Is there a gap in a qubit chain with the moves 0001 ↔ 0010, 0111 ↔ 1101 and 1011 ↔ 1110?

Each site of an infinite chain has the states |0⟩, |1⟩, and H = Σhᵢ, where hᵢ acts on 4 consecutive sites as P₁ + P₂ + 2P₃ + (1/2)P₄, with orthogonal projectors on
P₁: 3|0001⟩ − 2|0010⟩
P₂: |0111⟩ + 3|1101⟩
P₃: |1011⟩ − 2|1110⟩
P₄: |0110⟩
Bound Δ, the infimum of the positive spectrum over all finite defects and domain walls between zero-energy states.

All bounds are rounded outwards (lower ones down, upper ones up). The percentage width comes from the printed bounds, as does the percentage after “at least”, which is rounded down.

The moves conserve the count N(1). Up to period 3, the repeating patterns on which no term acts are 0, 1 and 01.

Upper bounds. H maps a finite defect in such patterns only to other shapes and positions of it, and any positive level among these is at least Δ (z is the Bloch phase per step, tried at ±1). A search of hundreds of defects for low levels gave these examples:
- …111 0 111… only hops, in steps of 2. On it 2H = 6 − z − z⁻¹. At z = 1 this is 2.
- …1010 0011 000… and …1010 0101 000… form a closed class, which stays in place. On it 26H = [[31,−12], [−12,8]]. Here the lowest level is (39 − √1105)/52 ≤ 0.1108.
- …000 1 000… only hops, in steps of 1. On it 13H = 13 − 6z − 6z⁻¹. At z = 1 this is 1/13.
- …1010 00011 000… reaches more than 1000 shapes. Keeping 3, 10, 40, 200, 1000 of them, always adding the narrowest neighbour (widths up to 5, 7, 11, 22, 47), and minimizing ⟨H²⟩/⟨H⟩, which ignores zero modes, gives Δ ≤ 0.615, 0.194, 0.0354, 0.0213115, 0.0213047.

On 5 sites, h₁+h₂ splits the strings on which it acts into connected classes. Those with the lowest nonzero levels are:
00001 00010 00100: [[9,−6,0], [−6,13,−6], [0,−6,4]]/13, eigenvalues 0, 7/13, 19/13
00110 (and 1 more with this spectrum): 1/2
00111 01101: [[1,3], [3,14]]/10, characteristic polynomial 20x² − 30x + 1, eigenvalues (15 − √205)/20, (15 + √205)/20
01111 11011 11110: [[1,3,0], [3,13,−8], [0,−8,16]]/10, characteristic polynomial x(25x² − 75x + 41), eigenvalues 0, (15 − √61)/10, (15 + √61)/10
10110 11100: [[9,−8], [−8,16]]/10, characteristic polynomial 10x² − 25x + 8, eigenvalues (25 − √305)/20, (25 + √305)/20
10111 11101: [[1,−1], [−1,5]]/2, characteristic polynomial x² − 3x + 1, eigenvalues (3 − √5)/2, (3 + √5)/2

On 7 sites, h₁+h₂+h₃+h₄ has these lowest classes:
0000011 0000101 0000110 0001001 0001010 0010001 0010010: [[18,−12,0,0,0,0,0], [−12,26,0,−12,0,0,0], [0,0,31,0,−12,0,0], [0,−12,0,26,0,−12,0], [0,0,−12,0,26,0,−12], [0,0,0,−12,0,26,−12], [0,0,0,0,−12,−12,16]]/26, eigenvalues 0.0218, 0.240, 0.605, 0.893, …
the 10 strings connected to 0000111: eigenvalues 0.0253, 0.189, 0.480, 0.602, …
0100111 0101101 0111001 1101001: [[1,3,0,0], [3,18,−8,0], [0,−8,17,3], [0,0,3,9]]/10, characteristic polynomial 500x⁴ − 2250x³ + 2915x² − 1165x + 36, eigenvalues 0.0337, 0.710, 1.16, 2.60
0111111 1101111 1111011 1111110: [[1,3,0,0], [3,14,−5,0], [0,−5,29,−8], [0,0,−8,16]]/10, characteristic polynomial 100x⁴ − 600x³ + 1055x² − 580x + 16, eigenvalues 0.0291, 1.08, 1.51, 3.39
1000111 1001011 1001101 1001110 1011001 1011010 1110001 1110010: [[103,−60,39,0,0,0,0,0], [−60,92,0,−104,0,0,0,0], [39,0,182,0,0,0,0,0], [0,−104,0,221,0,39,0,0], [0,0,0,0,117,0,−104,0], [0,0,0,39,0,234,0,−104], [0,0,0,0,−104,0,298,−60], [0,0,0,0,0,−104,−60,248]]/130, eigenvalues 0.0144, 0.491, 0.827, 1.04, …

Lower bounds. Let εₘ be the least nonzero level of m consecutive terms with open ends. Terms more than 3 apart commute, so their products are ≥ 0, and ‖h‖ ≤ 2. Squaring the block and adding its translates, as Knabe did, then gives Δ ≥ (mεₘ − 3² × 2)/(m − 3), which no length below makes positive. More flexibly, a semidefinite program makes Σᵢⱼhᵢhⱼ/(m − |i − j|) − γΣhᵢ/m + Y⊗1 − 1⊗Y ≥ 0 on the block, where Y acts on the excited states of m − 1 terms, within each class of strings that they connect. Over all translates Y cancels and only distant products are missing, so H² ≥ γH and Δ ≥ γ.
m | largest matrix | εₘ ≥ | in the class of | unknowns in Y | γ | seconds
4 | 10 | 0.0144 | 1000111 | 91 | fails (≈ −0.42) | 0.07
5 | 20 | 0.0144 | 01000111 | 338 | fails (≈ −0.087) | 0.2
6 | 49 | 0.0148 | 101000111 | 1291 | fails (≈ −0.031) | 1
7 | 103 | 0.0148 | 0101000111 | 5109 | 0.0213046 | 26
8 | 199 | 0.0148 | 10101000111 | – | not run | 0.1

What mattered at m = 7. Each version of that inequality is limited by a worst block state (uncertified), whose products at distance 0, 1, … add up to about the best γ, in units of its energy. With Y = 0 it has ≈0, ≈0, ≈0, 48, 3, 7, 42% of its energy on successive terms, whereas Y forces equal shares.
version | % of its energy in the leading parts of h | products by distance | γ
Y = 0 | P₁: 48, P₃: 28, P₄: 15, P₂: 9 | 1.202, −0.176, 0.062, −1.788, ≈0, ≈0, ≈0 | none
no products beyond distance 3 | P₁: 75, P₄: 25, the rest: <1 | 0.875, −0.191, −0.211, −0.562 | none
full | P₄: 51, P₁: 49 | 0.7443, −0.2033, −0.4896, −0.0301, ≈0, ≈0, ≈0 | 0.0213046

So 0.0213046 ≤ Δ ≤ 0.0213047, a width of under 0.001% of the upper bound. The level ε₈ ≤ 0.0149, with ≈0, ≈0, 1, 1, 1, 21, 54, 22% of its energy on successive terms, lies at least 30% below Δ: the ends put it inside the bulk gap.